Valence bonds for a Heisenberg magnet on a graph of six sites and seven bonds

Site i has spin sᵢ and spin vector Sᵢ (ħ = 1). Enclose the lowest level E₀ of total spin 0, for
  (a) H = S₁·S₂ + S₂·S₃ + 2S₂·S₄ + 2S₂·S₅ + 3S₂·S₆ + 3S₄·S₆ + 3S₅·S₆, with all spins 1/2
  (b) H = S₁·S₂ + S₂·S₃ + 5S₂·S₄ + 5S₂·S₅ + 3S₂·S₆ + 5S₄·S₆ + 5S₅·S₆, with all spins 1/2
  (c) H = 2S₁·S₂ + 2S₂·S₃ + S₂·S₄ + S₂·S₅ + S₂·S₆ + 2S₄·S₆ + 2S₅·S₆, with all spins 1/2

(a) Let (i j) be the singlet ↑ᵢ↓ⱼ − ↓ᵢ↑ⱼ. A basis is a = (1 2)(3 4)(5 6), b = (1 6)(2 3)(4 5), c = (1 2)(3 6)(4 5), d = (1 4)(2 3)(5 6), e = (1 6)(2 5)(3 4). The operator Tᵢⱼ = ½ − 2Sᵢ·Sⱼ is 1 minus the swap, and crossed bonds reduce by (1 3)(2 4) = (1 2)(3 4) + (1 4)(2 3). It turns a, b, c, d, e into
  T₁₂: 2a, −c, 2c, −a, −a
  T₂₃: −d, 2b, −b, 2d, −b
  T₂₄: a + d, b + e, −a − b − d − e, a + d, b + e
  T₂₅: −e, −e, a + b + c + d + e, a + b + c + d + e, 2e
  T₂₆: a + e, b + c, b + c, −a − b − c − e, a + e
  T₄₆: a + c, b + d, a + c, b + d, −a − b − c − d
  T₅₆: 2a, −d, −a, 2d, −a
Here H = 15/4 + K/2 with K = −T₁₂ − T₂₃ − 2T₂₄ − 2T₂₅ − 3T₂₆ − 3T₄₆ − 3T₅₆, and
  Ka = −16a − 3c − d − e
  Kb = −10b − 2c
  Kc = −2b − 10c
  Kd = −2b + c − 15d + e
  Ke = 4a + 2b + 3c + 3d − 9e

The characteristic polynomial is x⁵ + 60x⁴ + 1416x³ + 16416x² + 93440x + 208896 = (x + 8)(x + 12)(x + 16)(x² + 24x + 136). The factor x² + 24x + 136 first vanishes at −12 − 2√2 ≈ −14.83. The lowest root is −16. Hence E₀ = −17/4 = −4.25. The best single pairing, (1 3)(2 4)(5 6), has −15/4, so resonance supplies about 12% of E₀. An eigenvector is 2a + b + c + 2d.

(b) Here H = 25/4 + K/2 with K = −T₁₂ − T₂₃ − 5T₂₄ − 5T₂₅ − 3T₂₆ − 5T₄₆ − 5T₅₆, and
  Ka = −25a − 5c − 4d + 2e
  Kb = −15b − 2c
  Kc = −2b − 15c
  Kd = −6a − 7b − 2c − 27d − 2e
  Ke = 8a + b + 5c + 5d − 18e

The characteristic polynomial is x⁵ + 100x⁴ + 3902x³ + 74432x² + 695361x + 2548572 = (x + 13)(x + 17)(x + 31)(x² + 39x + 372). The factor x² + 39x + 372 first vanishes at −39/2 − √33/2 ≈ −22.37. The lowest root is −31. Hence E₀ = −37/4 = −9.25. The best single pairing, (1 3)(2 5)(4 6), has −15/2, so resonance supplies about 19% of E₀. An eigenvector is 2a + b + c + 2d.

(c) Here H = 11/4 + K/2 with K = −2T₁₂ − 2T₂₃ − T₂₄ − T₂₅ − T₂₆ − 2T₄₆ − 2T₅₆, and
  Ka = −12a − 2c + d
  Kb = −8b + c
  Kc = b − 8c
  Kd = a − 2b − 12d
  Ke = 5a + 3b + 2c + 2d − 4e

The characteristic polynomial is x⁵ + 44x⁴ + 750x³ + 6160x² + 24209x + 36036 = (x + 4)(x + 7)(x + 9)(x + 11)(x + 13). The lowest root is −13. Hence E₀ = −15/4 = −3.75. The best single pairing, (1 4)(2 3)(5 6), has −3, so resonance supplies about 20% of E₀. An eigenvector is −2a + b − c + 2d.